Where Temple's bound loses for ¹A′, ³A′ and ³A″ in BeH₂⁴⁺ (triangle with sides R and 3R/2 at 60°, R = 1.25 bohr)

Two electrons move in the continuum around fixed nuclei: Be is a distance R from H(1) and H(2) is 3R/2 from it, at an angle of 60°, where R = 1.25. In atomic units Ĥ = h₁ + h₂ + 1/r₁₂, with h = −∇²/2 − 4/r_Be − 1/r_H(1) − 1/r_H(2). Energies omit the nuclear repulsion, 4/1.25 + 4/1.654 + 1/1.875 ≈ 6.152. The point group is Cs, with Be at (0.38, 0, 0), H(1) at (−0.49, −0.90, 0) and H(2) at (−1.01, 0.90, 0). In each of the sectors ¹A′ (totally symmetric), ³A′ and ³A″ (transforming like z), the levels are E₀ ≤ E₁ ≤ …, with each multiplet counted once. How is a trial function's residual spread over kinetic energy, and what does weighting it gain?

Bounds are rounded outwards (lower ones and ρ down, upper ones up), and gaps and percentages come from the printed numbers. Gaps, w and w·m are rounded up, and shares of ‖r‖² down.

Certified lower bounds on the levels of h include −9.421 (1a′), −3.896 (2a′), −3.495 (3a′), −3.216 (1a″), −2.964 (4a′), −1.871 (2a″) and −1.815 (3a″). Their sums bound the levels of Ĥ, as the repulsion is positive. Bazley's projection, 1/r₁₂ ≥ (Q r₁₂ Q)⁻¹ with Q spanned by the pairs of 45 orbitals, restores part of it:

sector | some low configurations without repulsion | Bazley's E₀ ≥ | Bazley's E₁ ≥
¹A′ | (1a′)² −18.842, 1a′ 2a′ −13.317, 1a′ 3a′ −12.916 | −16.655 | −12.373
³A′ | 1a′ 2a′ −13.317, 1a′ 3a′ −12.916, 1a′ 4a′ −12.385 | −12.485 | −12.079
³A″ | 1a′ 1a″ −12.637, 1a′ 2a″ −11.292, 1a′ 3a″ −11.236 | −11.750 | −10.760

For a normalized ψ of K symmetrized correlated Gaussians, λ = ⟨Ĥ⟩ is an upper bound and r = (Ĥ − λ)ψ is the residual. If λ < ρ ≤ E₁, then (Ĥ − E₀)(Ĥ − ρ) ≥ 0, which gives Temple's E₀ ≥ λ − ‖r‖²/(ρ − λ). Even with half its kinetic energy, h is certified to stay above −18.5. So with T the electrons' kinetic energy and any s > 0, Ĥ + c ≥ (T + s)/2 for c = 37 + s/2. Dividing the product by Ĥ + c discounts the residual's short wavelengths, and gives the weighted bound E₀ ≥ λ − μ(ρ + c)/(ρ − λ) for a certified μ ≥ 2⟨r|(T + s)⁻¹|r⟩. Both norms are rounded up far enough to cover the rounding of λ.

Both norms come from m(t) = ⟨r|exp(−tT)|r⟩, in which kinetic energies above about 1/t are damped: ‖r‖² = m(0), and μ must be at least 2∫exp(−st)m(t)dt over t > 0. That integrand is convex, so trapezoids overestimate it, and any μ ≥ Σ w·m will do. The weight w is exp(−st) times the lengths of the intervals beside t, with 2/s for the unbounded one. Each sector's first table has m for several bases, and that sum for the largest, all rounded up. Its second compares some smaller bases' gaps with their error, estimated by the height δ of their λ above the best one.

¹A′ has ρ = −12.373, s = 10 and c = 42:

t | m, K = 8 | m, K = 32 | m, K = 128 | w | w·m
0 | 39.5 | 8.92 | 1.27 | 2.00×10⁻⁷ | 2.54×10⁻⁷
2×10⁻⁷ | not computed | not computed | 0.156 | 1.00×10⁻⁶ | 1.56×10⁻⁷
1×10⁻⁶ | not computed | not computed | 0.0349 | 4.80×10⁻⁶ | 1.68×10⁻⁷
5×10⁻⁶ | not computed | 1.95 | 0.0103 | 1.90×10⁻⁵ | 1.96×10⁻⁷
2×10⁻⁵ | not computed | 0.584 | 0.00390 | 9.50×10⁻⁵ | 3.71×10⁻⁷
0.0001 | 9.32 | 0.147 | 0.00124 | 0.000480 | 5.96×10⁻⁷
0.0005 | 2.13 | 0.0388 | 0.000358 | 0.00190 | 6.81×10⁻⁷
0.002 | 0.640 | 0.0125 | 0.000115 | 0.00932 | 1.08×10⁻⁶
0.01 | 0.123 | 0.00279 | 2.39×10⁻⁵ | 0.0435 | 1.04×10⁻⁶
0.05 | 0.0256 | 0.000446 | 3.11×10⁻⁶ | 0.116 | 3.61×10⁻⁷
0.2 | 0.00454 | 7.67×10⁻⁵ | 4.19×10⁻⁷ | 0.0474 | 1.99×10⁻⁸

The sum is at most 4.93×10⁻⁶. With μ = 4.93×10⁻⁶ and λ = −16.4828579 the gap is 4.93×10⁻⁶·29.627/4.1098579 ≤ 0.0000356, against Temple's 1.27/4.1098579 ≤ 0.310. So E₀ ∈ [−16.4828935, −16.4828579].

K | λ | δ | ‖r‖² | μ | Temple gap/δ | weighted gap/δ
2 | −16.141 | 0.342 | 119 | 0.712 | 92 | 16
4 | −16.402 | 0.0809 | 74.9 | 0.178 | 230 | 16
8 | −16.470 | 0.0129 | 39.5 | 0.0271 | 747 | 15
16 | −16.4807 | 0.00216 | 18.8 | 0.00448 | 2119 | 15
32 | −16.48262 | 0.000238 | 8.92 | 0.000575 | 9120 | 17

³A′ has ρ = −12.079, s = 10 and c = 42:

t | m, K = 16 | m, K = 64 | m, K = 256 | w | w·m
0 | 24.0 | 4.99 | 1.12 | 1.00×10⁻⁶ | 1.12×10⁻⁶
1×10⁻⁶ | not computed | not computed | 0.0665 | 5.00×10⁻⁶ | 3.33×10⁻⁷
5×10⁻⁶ | not computed | not computed | 0.0170 | 1.90×10⁻⁵ | 3.23×10⁻⁷
2×10⁻⁵ | not computed | 0.570 | 0.00617 | 9.50×10⁻⁵ | 5.87×10⁻⁷
0.0001 | 6.13 | 0.188 | 0.00252 | 0.000480 | 1.21×10⁻⁶
0.0005 | 2.15 | 0.0489 | 0.00103 | 0.00190 | 1.96×10⁻⁶
0.002 | 0.839 | 0.0172 | 0.000415 | 0.00932 | 3.87×10⁻⁶
0.01 | 0.230 | 0.00456 | 0.000112 | 0.0435 | 4.88×10⁻⁶
0.05 | 0.0380 | 0.00108 | 1.81×10⁻⁵ | 0.116 | 2.10×10⁻⁶
0.2 | 0.00475 | 0.000171 | 1.98×10⁻⁶ | 0.0474 | 9.39×10⁻⁸

The sum is at most 1.65×10⁻⁵. With μ = 1.65×10⁻⁵ and λ = −12.46621 the gap is 1.65×10⁻⁵·29.921/0.38721 ≤ 0.00128, against Temple's 1.12/0.38721 ≤ 2.90. So E₀ ∈ [−12.46749, −12.46621].

K | λ | δ | ‖r‖² | μ | Temple gap/δ | weighted gap/δ
4 | −12.258 | 0.208 | 55.6 | 0.209 | 1493 | 168
8 | −12.383 | 0.0832 | 41.8 | 0.116 | 1653 | 137
16 | −12.447 | 0.0192 | 24.0 | 0.0319 | 3397 | 135

³A″ has ρ = −10.76, s = 10 and c = 42:

t | m, K = 16 | m, K = 64 | m, K = 256 | w | w·m
0 | 13.7 | 2.76 | 1.05 | 1.00×10⁻⁶ | 1.05×10⁻⁶
1×10⁻⁶ | not computed | not computed | 0.0661 | 5.00×10⁻⁶ | 3.31×10⁻⁷
5×10⁻⁶ | not computed | 0.271 | 0.0216 | 1.90×10⁻⁵ | 4.11×10⁻⁷
2×10⁻⁵ | 4.54 | 0.118 | 0.00770 | 9.50×10⁻⁵ | 7.32×10⁻⁷
0.0001 | 1.32 | 0.0403 | 0.00233 | 0.000480 | 1.12×10⁻⁶
0.0005 | 0.388 | 0.0133 | 0.000855 | 0.00190 | 1.63×10⁻⁶
0.002 | 0.141 | 0.00500 | 0.000375 | 0.00932 | 3.50×10⁻⁶
0.01 | 0.0476 | 0.00141 | 0.000120 | 0.0435 | 5.22×10⁻⁶
0.05 | 0.0118 | 0.000295 | 2.55×10⁻⁵ | 0.116 | 2.96×10⁻⁶
0.2 | 0.00226 | 4.18×10⁻⁵ | 4.14×10⁻⁶ | 0.0474 | 1.97×10⁻⁷

The sum is at most 1.72×10⁻⁵. With μ = 1.72×10⁻⁵ and λ = −11.730833 the gap is 1.72×10⁻⁵·31.24/0.970833 ≤ 0.000554, against Temple's 1.05/0.970833 ≤ 1.09. So E₀ ∈ [−11.731387, −11.730833].

K | λ | δ | ‖r‖² | μ | Temple gap/δ | weighted gap/δ
2 | −11.404 | 0.327 | 71.6 | 0.529 | 340 | 78
4 | −11.645 | 0.0858 | 51.6 | 0.150 | 680 | 62
8 | −11.714 | 0.0168 | 28.0 | 0.0269 | 1747 | 52

At most 2.72 m(t) of ‖r‖² can lie at kinetic energies T < 1/t, so the rest lies higher. That share is shown for the largest basis, using a lower bound on its ‖r‖². The table also gives the factors by which the error and the two norms fall as K grows, and the enclosure's width relative to the ionization energy (the ion's ground energy, from a separate trial function, less this level's upper bound: −9.411 + 16.482 = 7.071 for ¹A′, −9.411 + 12.466 = 3.055 for ³A′, −9.411 + 11.730 = 2.319 for ³A″).

sector | share of ‖r‖² | K | δ falls by | μ by | ‖r‖² by | width | seconds for the largest basis
¹A′ | 1 − 2.72·0.0349/1.26 ≥ 92% at T > 1000000 | 8 → 32 | 54 | 47 | 4.4 | 0.00050% | 16
³A′ | 1 − 2.72·0.0665/1.11 ≥ 83% at T > 1000000 | 4 → 16 | 11 | 6.6 | 2.3 | 0.042% | 54
³A″ | 1 − 2.72·0.0661/1.04 ≥ 82% at T > 1000000 | 2 → 8 | 19 | 20 | 2.6 | 0.024% | 88